Bounds on the addition energy of a sawtooth ring of 6 triangles in the Hubbard model

The 12 sites have one orbital each, and the 18 bonds are 1–2–3–4–5–6, 1–6, 1–7, 1–8, 2–7, 2–9, 3–9, 3–10, 4–10, 4–11, 5–11, 5–12, 6–8 and 6–12. The Hamiltonian is H = −t Σ hᵢⱼ + U Σ nᵢ↑nᵢ↓, where hᵢⱼ = Σσ (c†ᵢσ cⱼσ + h.c.) hops along a bond. Here t = 1 and U = 4, so energies are in units of t.

E(N) is the lowest energy of this finite lattice model with N electrons and any spin. We bound Δ = E(12) + E(10) − 2E(11).

Bounds are rounded outwards (lower ones down, upper ones up). Differences and percentages come from the printed numbers.

The one-electron levels are −3.2361, −2.3028 (twice), −0.6180 (twice), 0, 1.2361, 1.3028 (twice), 1.6180 (twice) and 2, so 11 free electrons leave an open shell, with one in the orbital at 0. Site by site, the frontier orbital is (0, 0, 0, 0, 0, 0, 0.41, −0.41, −0.41, 0.41, −0.41, 0.41) at 0.

energy | N = 10 | N = 11 | N = 12 | second difference
free electrons | −18.1554 | −18.1554 | −18.1554 | 0.0000
least interaction energy | 0 | 0 | 0 | 0
best determinant found (upper bounds) | −10.505 | −8.857 | −6.512 | 0.697
Lanczos vector (upper bounds) | −12.297 | −10.777 | −8.611 | 0.646

The Lanczos vectors have spins 0, 1/2 and 0. To prove Δ > 0, lower bounds on E(10) and E(12) must add up to more than 2×(−10.777) = −21.554. For each N we minimize ⟨H⟩ over moments for which ⟨A†B⟩ is a positive semidefinite matrix and ⟨A†(Σnᵢ − N)⟩ = 0, averaging over the 12 permutations of the sites that preserve H, and verify the dual solution in interval arithmetic. For N = 11 every multiplet has a member with total Sᶻ = ½, so that is fixed too. Rung 0 draws A and B from 1, cᵢσ, nᵢ, nᵢ↑nᵢ↓, cᵢ↑cᵢ↓ and the spins Sᵢ, and each later rung adds a family, all together with adjoints, spin-rotated images and i ↔ j.

rung | added | most moments | seconds | E(10) ≥ | E(11) ≥ | E(12) ≥ | Δ ≥ | Δ ≤
0 | – | 105 | 0.2 | −18.156 | −18.156 | −17.882 | −14.484 | 15.404
1 | nᵢ↓cᵢ↑ on the 12 sites | 147 | 0.3 | −13.360 | −12.075 | −10.441 | −2.247 | 3.242
2 | Sᶻᵢcⱼ↑ + S⁻ᵢcⱼ↓ on the 18 bonds | 388 | 0.9 | −12.885 | −11.399 | −9.215 | −0.546 | 1.890
3 | Sᶻᵢcₖ↑ + S⁻ᵢcₖ↓ on the 24 pairs i, k two bonds apart | 1016 | 6.6 | −12.650 | −11.177 | −9.076 | −0.172 | 1.446
4 | c†ⱼ↓cᵢ↑cᵢ↓ on the 18 bonds | 1604 | 14 | −12.631 | −11.146 | −9.022 | −0.099 | 1.384
5 | c†ᵢσ cⱼσ′ and cᵢσ cⱼσ′ on the 18 bonds | 1901 | 16 | −12.602 | −11.123 | −8.984 | −0.032 | 1.338
6 | nᵢcⱼ↑ on the 18 bonds | 2616 | 34 | −12.547 | −11.068 | −8.925 | 0.082 | 1.228

Rung 6 is the first to prove Δ > 0. By the last, 11 electrons are favoured over both 10 and 12 for every chemical potential between −10.777 + 12.547 = 1.770 and −8.925 + 10.777 = 1.852. The last brackets on the three energies are 0.250, 0.291 and 0.314 wide, which makes that on Δ 1.146 wide, or 177% of the trial states' |Δ|.

Rung 6 gives these bounds when it is told less about the sector.

rung 6 with | E(10) ≥ | E(11) ≥ | E(12) ≥ | Δ ≥ | Δ ≤
no condition on Sᶻ | −12.547 | −11.102 | −8.925 | 0.082 | 1.296
only ⟨Σnᵢ⟩ = N | −12.547 | −11.102 | −8.925 | 0.082 | 1.296

These are some of the last rung's uncertified moments, with the symmetry-averaged trial states' in brackets.

moment | N = 10 | N = 11 | N = 12
⟨n₁⟩ | 0.810 (0.813) | 0.887 (0.889) | 0.962 (0.956)
⟨n₇⟩ | 0.857 (0.854) | 0.946 (0.944) | 1.038 (1.044)
Σ⟨nᵢ↑nᵢ↓⟩ | 0.865 (0.935) | 1.135 (1.225) | 1.558 (1.732)

Around other electron numbers, rung 5 gives:

N | E(N) ≥ | E(N) ≤ | Δ ≥ | trial Δ | Δ ≤
7 | −13.587 | −13.402 | – | – | –
8 | −13.649 | −13.374 | −0.165 | 0.410 | 0.960
9 | −13.326 | −12.936 | −0.379 | 0.201 | 0.981
10 | −12.602 | −12.297 | 0.145 | 0.881 | 1.491
11 | −11.123 | −10.777 | −0.032 | 0.646 | 1.338
12 | −8.984 | −8.611 | 0.188 | 1.053 | 1.799
13 | −5.911 | −5.392 | −0.669 | 0.236 | 1.274
14 | −2.469 | −1.937 | −0.633 | 0.325 | 1.389
15 | 1.404 | 1.843 | – | – | –